Bounds from concavity in the extended Hubbard model on the chain of linked pentagons at n = 4/5

Spin-½ electrons move on an infinite one-dimensional lattice with sites A, B, C, D and E in each cell. Each cell's bonds, with the far end's cell offset in brackets, are of four types:
  α (in pentagons): A–B, C–D
  β (in pentagons): A–E, D–E
  γ (in pentagons): B–C
  δ (links): D–A(1)
Coordination numbers are 3 for A and D, and 2 for B, C and E.

  H = Σ_bonds [−t T_ij + V n_i n_j] + Σ_sites U d_i,

with T_ij = Σ_σ (c†_iσ c_jσ + h.c.), n_i = n_i↑ + n_i↓ and d_i = n_i↑ n_i↓. Here t = 1, V = 1.5 and U = 8. There are n = 4/5 electrons per site, or 4 per cell, and e is the ground-state energy per site. What do energy bounds at other values of U prove about w = ⟨∂H/∂U⟩ per site, in any ground state at U = 8?

Bounds on e and w are rounded outwards (lower ones down, upper ones up). Gaps come from the printed numbers.

Here w = 0.4⟨d_i on A and D⟩ + 0.4⟨d_i on B and C⟩ + 0.2⟨d_i on E⟩, averaged over equivalent terms. The ground state at U = 8 is a trial state at any other U, so e(U) ≤ e(8) + (U − 8)w. A lower bound at a larger U therefore limits w from below, and one at a smaller U from above.

Lower bounds come from Anderson's argument. In a symmetry-averaged state equivalent terms have equal means, so one cell of H − μ Σ n_i has the same mean as any cluster operator h with the same total coefficient for each type of term. That mean is at least the lowest level of h over all particle numbers, or the sum of these if several clusters share h. The equivalent sites are A ~ D and B ~ C. The coefficients are optimized on the sites C0 D0 E0 A1 (I) and A0 B0 C0 D0 (II), and then on D0 A1 B1 C1 D1 E1 A2, in 0.8 s a point. Sites are named by position, so B1 is site B of cell 1. Upper bounds are from matrix-product states of bond dimension up to 56. The gap between the two is given relative to the energy that the upper bound gains over uncorrelated sites, filled at random so as to minimize just the on-site terms.

At U = 8, with sites numbered from 1 as listed, the coefficients on four sites, at μ = 4.32, round to
  h on I = −1.23 T_12 − 2 T_23 − T_24 + 14.07 d_2 + 0.94 d_4 + 2.39 d_1 + 8 d_3 + 1.92 n_1 n_2 + 3 n_2 n_3 + 1.5 n_2 n_4 − 6.23 n_2 − 1.29 n_4 − 1.97 n_1 − 4.32 n_3.
  h on II = −0.77(T_12 + T_34)/2 − T_23 + 0.99(d_1 + d_4)/2 + 13.61(d_2 + d_3)/2 + 1.08(n_1 n_2 + n_3 n_4)/2 + 1.5 n_2 n_3 − 1.12(n_1 + n_4)/2 − 6.67(n_2 + n_3)/2.
With 0, 1, 2, … electrons the lowest levels are about 0.00, −7.79, −10.36, −10.616, −10.612, −9.88, −7.35, 2.29, 23.46 on I; 0.00, −4.37, −6.05, −6.144, −6.142, −5.63, −4.99, 0.77, 9.34 on II. The proved minima give e ≥ [−10.6162 − 6.1442 + 4.32 × 4]/5 ≥ 0.103. A separate certificate, not shown, has less rounded coefficients, and its own minima over all particle numbers give 0.104.

At U = 16, the coefficients on four sites, at μ = 5.44, round to
  h on I = −1.25 T_12 − 2 T_23 − T_24 + 25.19 d_2 + 3.31 d_4 + 6.45 d_1 + 16 d_3 + 1.58 n_1 n_2 + 3 n_2 n_3 + 1.5 n_2 n_4 − 7.25 n_2 − 2.04 n_4 − 3.08 n_1 − 5.44 n_3.
  h on II = −0.75(T_12 + T_34)/2 − T_23 + 3.5(d_1 + d_4)/2 + 25.55(d_2 + d_3)/2 + 1.42(n_1 n_2 + n_3 n_4)/2 + 1.5 n_2 n_3 − 1.59(n_1 + n_4)/2 − 7.8(n_2 + n_3)/2.
The levels are about 0.00, −8.84, −11.99, −13.345, −13.343, −10.54, −5.28, 9.16, 39.65 on I; 0.00, −4.93, −6.83, −6.933, −6.933, −5.24, −3.51, 7.64, 21.95 on II. The proved minima give e ≥ [−13.3453 − 6.9333 + 5.44 × 4]/5 ≥ 0.296.

The table's other lower bounds, including all those on 7 sites, come from separate certificates that are not shown. Unless stated otherwise, what follows uses the better lower bound in each row.
U | lower bound, 4 sites | lower bound, 7 sites | upper bound | uncorrelated sites | gap
0 | −0.933 | −0.668 | – | – | –
2 | −0.462 | −0.205 | – | – | –
4 | −0.177 | 0.051 | 0.107 | 1.152 | 5.4%
6 | −0.004 | 0.196 | – | – | –
8 | 0.104 | 0.285 | 0.325 | 1.152 | 4.8%
12 | 0.228 | 0.381 | – | – | –
16 | 0.296 | 0.429 | 0.453 | 1.152 | 3.4%
24 | 0.365 | 0.476 | – | – | –
32 | 0.400 | 0.498 | – | – | –

The chords from U = 8 are:
  to 0: w ≤ (0.325 + 0.668)/8 ≤ 0.125
  to 2: w ≤ (0.325 + 0.205)/6 ≤ 0.089
  to 4: w ≤ (0.325 − 0.051)/4 ≤ 0.069
  to 6: w ≤ (0.325 − 0.196)/2 ≤ 0.065
  to 12: w ≥ (0.381 − 0.325)/4 ≥ 0.014
  to 16: w ≥ (0.429 − 0.325)/8 ≥ 0.013
  to 24: w ≥ (0.476 − 0.325)/16 ≥ 0.009
  to 32: w ≥ (0.498 − 0.325)/24 ≥ 0.007
So 0.014 ≤ w ≤ 0.065, from U = 12 and 6. The trial state has 0.031 (uncertified). With four sites the range is 0.003 to 0.126.

At U = 4 the best chords go to 6 and 2: w ≥ (0.196 − 0.107)/2 ≥ 0.044 and w ≤ (0.107 + 0.205)/2 ≤ 0.156, against 0.092 in the trial state.
At U = 16 the best chords go to 24 and 12: w ≥ (0.476 − 0.453)/8 ≥ 0.002 and w ≤ (0.453 − 0.381)/4 ≤ 0.018, against 0.008 in the trial state.
Thus w falls by at least 0.026 from U = 4 to 16. Concavity also fills in the table: e(10) is at least the average of 0.285 and 0.381, so at least 0.333, and at most 0.325 + 2 × (0.065) ≤ 0.455.